A characteristic polynomial for the quantum dimer model on a graph of ten sites and 19 bonds

The bonds ⟨ij⟩ are 1–2, 1–3, 1–4, 2–4, 2–5, 3–4, 3–6, 4–5, 4–6, 4–7, 5–7, 5–8, 6–7, 6–9, 7–8, 7–9, 7–10, 8–10, 9–10. The states are the coverings of all sites by disjoint bonds. Each way of re-pairing two dimers has amplitude −t, and adds v to the energy of the covering that allows it. Enclose the lowest eigenvalue E₀ for
  (a) t = 3; v = −1
  (b) t = 1; v = −3
  (c) t = 1; v = −2
  (d) t = 2; v = 3

Bounds are rounded outwards (lower ones down, upper ones up). Percentages come from the rounded numbers as printed.

(a) No off-diagonal element is positive, so by Perron–Frobenius some ground state is nonnegative and has every symmetry. Up to the site permutations (2 3)(5 6)(8 9) and (1 10)(2 8)(3 9)(4 7), the amplitudes (with their weights) are ψ₁ on [1–2 3–4 5–7 6–9 8–10] (4), ψ₂ on [1–2 3–4 5–8 6–7 9–10] (4), ψ₃ on [1–2 3–4 5–8 6–9 7–10] (4), ψ₄ on [1–2 3–6 4–7 5–8 9–10] (2). The weight w counts the configurations that share an amplitude. H is symmetric for the squared norm Σ wψ², and ⟨H⟩ = Σ wψ(Hψ)/Σ wψ². On the amplitudes, H acts as
  (Hψ)₁ = −2ψ₁ − 3ψ₂ − 3ψ₃
  (Hψ)₂ = −3ψ₁ − 3ψ₂ − 3ψ₃ − 3ψ₄
  (Hψ)₃ = −3ψ₁ − 3ψ₂ − 6ψ₃
  (Hψ)₄ = −6ψ₂ − 2ψ₄
The sums of the principal minors, size by size, are −2 − 3 − 6 − 2 = −13; −3 + 3 + 4 + 9 − 12 + 12 = 13; 9 + 42 − 6 + 90 = 135; −72. So q(x) = det(x − H) = x⁴ + 13x³ + 13x² − 135x − 72.

Expand about a whole number just below the spectrum: q(−11 + u) = u⁴ − 31u³ + 310u² − 1026u + 324. The roots u are real because H is Hermitian, and positive because the signs alternate. With cₖ the coefficient of uᵏ, Σ 1/u = −c₁/c₀ and Σ 1/u² = (c₁² − 2c₀c₂)/c₀², and each sum exceeds the term of the lowest root. Σ 1/u = 19/6 gives E₀ ≥ −10.6843 (Newton's step), and Σ 1/u² = (1026² − 2·324·310)/324² gives E₀ ≥ −11 + 324/√851796 ≥ −10.6490. The quotient of the sums is a weighted mean of the roots, so E₀ ≤ −11 + 1026·324/851796 ≤ −10.6097. The trial state ψ = (5, 7, 8, 5) has Hψ = (−55, −75, −84, −52) and ⟨H⟩ = (−1100 − 2100 − 2688 − 520)/(100 + 196 + 256 + 50) = −3204/301 ≤ −10.6445.

Hence −10.6490 ≤ E₀ ≤ −10.6445, a gap of 0.059% of the trial energy's depth below the best unsymmetrized configuration (at −3). Numerically (uncertified) E₀ ≈ −10.64810, so the upper bound has 80% of the slack.

(b) Now
  (Hψ)₁ = −6ψ₁ − ψ₂ − ψ₃
  (Hψ)₂ = −ψ₁ − 9ψ₂ − ψ₃ − ψ₄
  (Hψ)₃ = −ψ₁ − ψ₂ − 10ψ₃
  (Hψ)₄ = −2ψ₂ − 6ψ₄
The minors add to −6 − 9 − 10 − 6 = −31; 53 + 59 + 36 + 89 + 52 + 60 = 349; −517 − 306 − 354 − 514 = −1691; 2984. So q(x) = x⁴ + 31x³ + 349x² + 1691x + 2984.

Now q(−12 + u) = u⁴ − 17u³ + 97u² − 205u + 116. Σ 1/u = 205/116 gives E₀ ≥ −11.4342, and Σ 1/u² = (205² − 2·116·97)/116² gives E₀ ≥ −12 + 116/√19521 ≥ −11.1698. Their quotient gives E₀ ≤ −12 + 205·116/19521 ≤ −10.7818. The trial state ψ = (3, 7, 9, 3) has Hψ = (−34, −78, −100, −32) and ⟨H⟩ = (−408 − 2184 − 3600 − 192)/(36 + 196 + 324 + 18) = −456/41 ≤ −11.1219.

Hence −11.1698 ≤ E₀ ≤ −11.1219, a gap of 2.3% of the trial energy's depth below the best unsymmetrized configuration (at −9). Numerically E₀ ≈ −11.1238, so the lower bound has 96% of the slack.

(c) Now
  (Hψ)₁ = −4ψ₁ − ψ₂ − ψ₃
  (Hψ)₂ = −ψ₁ − 6ψ₂ − ψ₃ − ψ₄
  (Hψ)₃ = −ψ₁ − ψ₂ − 7ψ₃
  (Hψ)₄ = −2ψ₂ − 4ψ₄
The minors add to −4 − 6 − 7 − 4 = −21; 23 + 27 + 16 + 41 + 22 + 28 = 157; −153 − 84 − 108 − 150 = −495; 558. So q(x) = x⁴ + 21x³ + 157x² + 495x + 558 = (x + 3)(x + 6)(x² + 12x + 31). The lowest root is E₀ = −6 − √5 ≈ −8.2361.

(d) Now
  (Hψ)₁ = 6ψ₁ − 2ψ₂ − 2ψ₃
  (Hψ)₂ = −2ψ₁ + 9ψ₂ − 2ψ₃ − 2ψ₄
  (Hψ)₃ = −2ψ₁ − 2ψ₂ + 7ψ₃
  (Hψ)₄ = −4ψ₂ + 6ψ₄
The minors add to 6 + 9 + 7 + 6 = 28; 50 + 38 + 36 + 59 + 46 + 42 = 271; 274 + 252 + 228 + 298 = 1052; 1340. So q(x) = x⁴ − 28x³ + 271x² − 1052x + 1340.

Now q(2 + u) = u⁴ − 20u³ + 127u² − 272u + 112. The roots u are real because H is Hermitian, and positive because the signs alternate. With cₖ the coefficient of uᵏ, Σ 1/u = −c₁/c₀ and Σ 1/u² = (c₁² − 2c₀c₂)/c₀², and each sum exceeds the term of the lowest root. Σ 1/u = 17/7 gives E₀ ≥ 2.4117, and Σ 1/u² = (272² − 2·112·127)/112² gives E₀ ≥ 2 + 112/√45536 ≥ 2.5248. Their quotient gives E₀ ≤ 2 + 272·112/45536 ≤ 2.6691. The trial state ψ = (6, 5, 5, 6) has Hψ = (16, 11, 13, 16) and ⟨H⟩ = (384 + 220 + 260 + 192)/(144 + 100 + 100 + 72) = 33/13 ≤ 2.5385.

Hence 2.5248 ≤ E₀ ≤ 2.5385, a gap of 0.40% of the trial energy's depth below the best unsymmetrized configuration (at 6). Numerically E₀ ≈ 2.5340, so the lower bound has 67% of the slack.